Two spinless fermions in a triple well, in one dimension

Two spinless fermions (ħ = m = 1) move in the continuum on the whole line, in the potential v(x) = −3.5/cosh²((x + 2)/0.75) − 3/cosh²(x/0.75) − 4/cosh²((x − 2)/0.75). They have the softened dipolar repulsion w(r) = 0.5/(r² + 0.5625)^(3/2). E is the lowest level, and E′ the second level.

Bounds, including those on v, orbital energies and Onsager's cost, are rounded outwards (lower ones down, upper ones up). Gaps come from the printed numbers.

Cutting the line at ±7 with Neumann conditions can only lower E, and v ≥ −0.001 outside. With one or two particles out there, their repulsion dropped and the rest bounded as below, the energy is at least −2.681 − 0.001 = −2.682 or −2 × 0.001 = −0.002. So a lower bound for |x| < 7 holds on the whole line, up to −2.682.

Inside the cuts, orbitals 1 to 4 have energies of at least −2.6805, −2.3430, −1.8542, −0.6261. Dropping w gives E ≥ −2.6805 − 2.3430 = −5.0235.

Onsager: w is positive definite, so the two particles with countercharges 0.5, 0.3 and 0.6 at −2, 0 and 2 have energy ≥ 0, self-terms included. In place of their repulsion, v gains 0.5w(|x + 2|) + 0.3w(|x|) + 0.6w(|x − 2|), at a cost of ½(2 + 0.5² + 0.3² + 0.6²)w(0) + 0.33w(2) + 0.3w(4) ≤ 1.620. The new levels inside the cuts give E ≥ −2.191 − 1.923 − 1.620 = −5.734, worse than dropping w.

A preliminary trial state gives E ≤ −4.99. Bazley's inequality w ≥ P[P(w + c)⁻¹P]⁻¹P − c holds for any projection P and shift c > 0. If P keeps the orbital products with energy under the cutoff −4.99 + c, all others stay at or above −4.99, and a finite matrix gives the bound. For the orbitals (1,2) alone, ⟨w⟩ ≈ 0.074 − 0.046 ≈ 0.028 would become 1/3.097 − 0.3 ≈ 0.023 at c = 0.3. The cutoff −4.69 keeps one state and gives −5.001. The final trial state's main configurations in the first eight orbitals have these uncertified weights.
orbitals | energy | in that matrix's lowest state | in the final trial state
(1,2) | −2.6805 − 2.3430 = −5.0235 | 1.0000 | 0.9966
(1,3) | −2.6805 − 1.8542 = −4.5347 | left out | 0.0027
(2,3) | −2.3430 − 1.8542 = −4.1972 | left out | 0.0006
all others | – | under 0.0005 | 0.0001

Rayleigh–Ritz with walls at ±7 gives upper bounds, and gaps are relative to w's effect, 0.0262.
c | cutoff | Neumann states | lower | upper | gap | time
0.3 | −4.69 | 1 | −5.0005 | −4.9946 | 23% | 30 ms
2 | −2.99 | 4 | −4.99759 | −4.99684 | 2.9% | 30 ms
3 | −1.99 | 14 | −4.99743 | −4.99717 | 0.99% | 30 ms
5 | 0.01 | 36 | −4.99735 | −4.99724 | 0.42% | 30 ms
10 | 5.01 | 115 | −4.997320 | −4.997304 | 0.061% | 50 ms
At the fixed cutoff 0.01, c = 0.25 gives −4.998102, c = 2.5 gives −4.997432, c = 5 gives −4.997349 and c = 5.5 gives only the omitted states' 0.01 − 5.5 = −5.49. Altogether −4.997320 ≤ E ≤ −4.997304.

The same method encloses the other states.
state | bound without w (inside the cuts) | main orbitals and weight | lower | upper | minus E
second level | −4.5347 | (1,3), 99% | −4.4514200 | −4.4514161 | [0.5458840, 0.5459039]
third level | −4.1972 | (2,3), over 99% | −4.1110155 | −4.1110117 | [0.8862885, 0.8863083]

Other repulsions give:
w | E | E′ − E
0.05/(r² + 0.5625)^(3/2) | [−5.02053, −5.02052] | [0.49456, 0.49458]
0.125/(r² + 0.5625)^(3/2) | [−5.01638, −5.01637] | [0.50325, 0.50327]
0.25/(r² + 0.5625)^(3/2) | [−5.00974, −5.00973] | [0.51763, 0.51765]
0.75/(r² + 0.5625)^(3/2) | [−4.98586, −4.98585] | [0.57340, 0.57342]